The second ²P° level of Fe²³⁺, by projecting the repulsion

Fe²³⁺ has three electrons around a clamped point nucleus of charge Z = 26. In the continuum, H = Σᵢ(pᵢ²/2 − 26/rᵢ) + Σᵢ<ⱼ 1/rᵢⱼ hartree. The sector ²P° has spin 1/2, L = 1 and odd parity, with multiplets at E₁ ≤ E₂ ≤ …. Enclose E₂.

Bounds and ranges are rounded outwards (lower ends down, upper ends up), with the blocks' levels rounded down. The shares kept and each step's gap come from the printed numbers.

Without repulsion the orbitals lie at −338/n², and ²P° begins with 1s²2p at −760.5; 1s²3p at −713.556; 1s²4p at −697.125. So E₂ ≥ −713.556. As Z → ∞ the second level becomes 1s²3p. The hydrogenic Slater integrals of 1s²3p, in units of Z, are F⁰ = 5/8 for 1s²; F⁰ = 1783/16384, G¹ = 891/65536 for 1s3p.

For a projector P on pair functions, Cauchy–Schwarz gives 1/r₁₂ ≥ P(P r₁₂ P)⁻¹P (Bazley). With a single function this replaces ⟨1/r₁₂⟩ by 1/⟨r₁₂⟩. At Z = 26 the three pairs of 1s²3p ²P° are:
pair | number | ⟨1/r₁₂⟩ | ⟨r₁₂⟩ | share kept
1s² ¹S | 1 | F⁰ = 16.25 | 0.08413 | 73%
1s3p ³P° | 3/2 | F⁰ − G¹/3 = 2.712 | 0.4860 | 76%
1s3p ¹P° | 1/2 | F⁰ + G¹/3 = 2.947 | 0.4839 | 70%
Summed over pairs, that keeps 16.0 of a repulsion of 21.8.

Let P cover all pairs from 1s, 2p–3p, so that an electron outside this set feels no repulsion. Lower all omitted orbitals of each l to the first of them, written for instance ≥4p (Fox). This comparison Hamiltonian splits into blocks. The inner block, with all three in the set, has ten states, starting at −738.369 and −697.258. The others have infinitely degenerate levels. Here are the lowest few, one for each symmetry of the core, which is named by its largest component:
1s² ¹S + ≥4p: −664.049 − 338/16 ≥ −685.174
1s2p ³P° + ≥2s: −417.477 − 338/4 ≥ −501.977
No such block undercuts −697.258, so E₂ ≥ −697.258.

Next we add hydrogenic shells or compact orbitals r^(l+j) exp(−52r), j = 0, 1, …, whose one-electron levels are also replaced by lower bounds. Compact (1,1) means one s and one p in all. At each step E₂ lies above the lesser of the two block columns, and below full CI in the same orbitals, all verified in interval arithmetic. Gaps are relative to 21.468, the best CI energy's rise above −713.556, and times leave out the integrals and the other moves.
step | added | states | inner block's second level | lowest other block | CI | gap | seconds | other moves tried, and their gaps
1 | 1s, 2p–3p | 10 | −697.258 | ¹S + ≥4p at −685.174 | −691.578 | 26% | 0.09 | –
2 | compact (1,1) | 39 | −694.104 | ¹S + ≥4p at −682.170 | −691.656 | 11% | 0.03 | 4p: 24%
3 | compact (2,2,1) | 136 | −693.314 | ¹S + ≥4p at −681.593 | −691.755 | 7.3% | 0.07 | 4p: 9.4%
4 | 4p | 215 | −693.087 | ¹S + ≥5p at −673.988 | −691.949 | 5.3% | 0.1 | compact (3,3,2,1): 5.4%; 3d: 7.2%
5 | compact (3,3,2,1) | 563 | −692.773 | ¹S + ≥5p at −673.821 | −691.995 | 3.6% | 0.1 | 5p: 4.8%; 3d: 5.3%
6 | compact (5,4,3,2) | 1352 | −692.599 | ¹S + ≥5p at −673.736 | −692.025 | 2.7% | 0.2 | 5p: 3.2%; 3d: 3.6%
7 | compact (7,6,5,4,3) | 5313 | −692.408 | ¹S + ≥5p at −673.641 | −692.065 | 1.6% | 0.6 | 5p: 2.4%; 3d: 2.6%
8 | 5p | 5984 | −692.388 | ¹S + ≥6p at −669.510 | −692.082 | 1.4% | 0.6 | 3d: 1.5%
9 | 6p | 6723 | −692.381 | ¹S + ≥7p at −667.019 | −692.088 | 1.4% | 0.8 | 3d: 1.4%
Thus −692.381 ≤ E₂ ≤ −692.088, from step 9.

These diagnostics are uncertified, and use unrounded values. The last CI state's repulsion of 21.1 comes mainly from the pair symmetries below. The fourth column is the share that the projection misses in each step's own CI state. The last is how far the second inner level, whichever state that then is, falls if this symmetry's repulsion is dropped.
symmetry | pairs | repulsion | missed at steps 1–9 | fall
¹S | 1.00 | 15.9 | 26%, 6.6%, 3.4%, 3.4%, 2.4%, 1.9%, 1.3%, 1.3%, 1.3% | 15.9
³P° | 1.50 | 3.83 | 23%, 15%, 8.3%, 4.9%, 2.5%, 1.4%, 0.66%, 0.57%, 0.53% | 3.85
¹P° | 0.50 | 1.38 | 28%, 18%, 9.1%, 5.9%, 3.0%, 2.0%, 1.0%, 0.94%, 0.91% | 1.36
In all 0.25 is missed, 87% of it in ¹S pairs, against a last gap of 0.293. Traces aside, the CI state (in brackets, the inner block's) has 2.000 (2.000) s and 1.000 (1.000) p electrons, and in unscreened orbitals it includes 98.1% (98.0%) 1s²3p, 1.2% (1.1%) 1s²4p and 0.35% (0.34%) 1s²2p.

The ²P° continuum starts at the lowest ¹S level of Fe²⁴⁺, which a separate calculation puts in [−659.91, −659.90]. So E₂ is bound by 32.17 to 32.49 hartree (875.3 to 884.1 eV). Step 9's other eigenvalues put E₁ in [−732.852, −732.593]. With the inner block's next level in place of its second, the lower bound on E₃ first clears −692.088 at step 1, with −685.174, and reaches −678.280 at step 9, which proves E₃ − E₂ ≥ 13.808.

Beyond first order, Δ = E₂ + (19/18)Z² − 0.83812Z lies in [−0.617, −0.323]. Projection and CI at other charges give:
Si¹¹⁺, Z = 14 (1s, 2p–6p, 3d + 25 compact): E₂ in [−195.636, −195.484], Δ in [−0.481, −0.328]
Ar¹⁵⁺, Z = 18 (1s, 2p–6p, 3d + 25 compact): E₂ in [−327.436, −327.240], Δ in [−0.523, −0.326]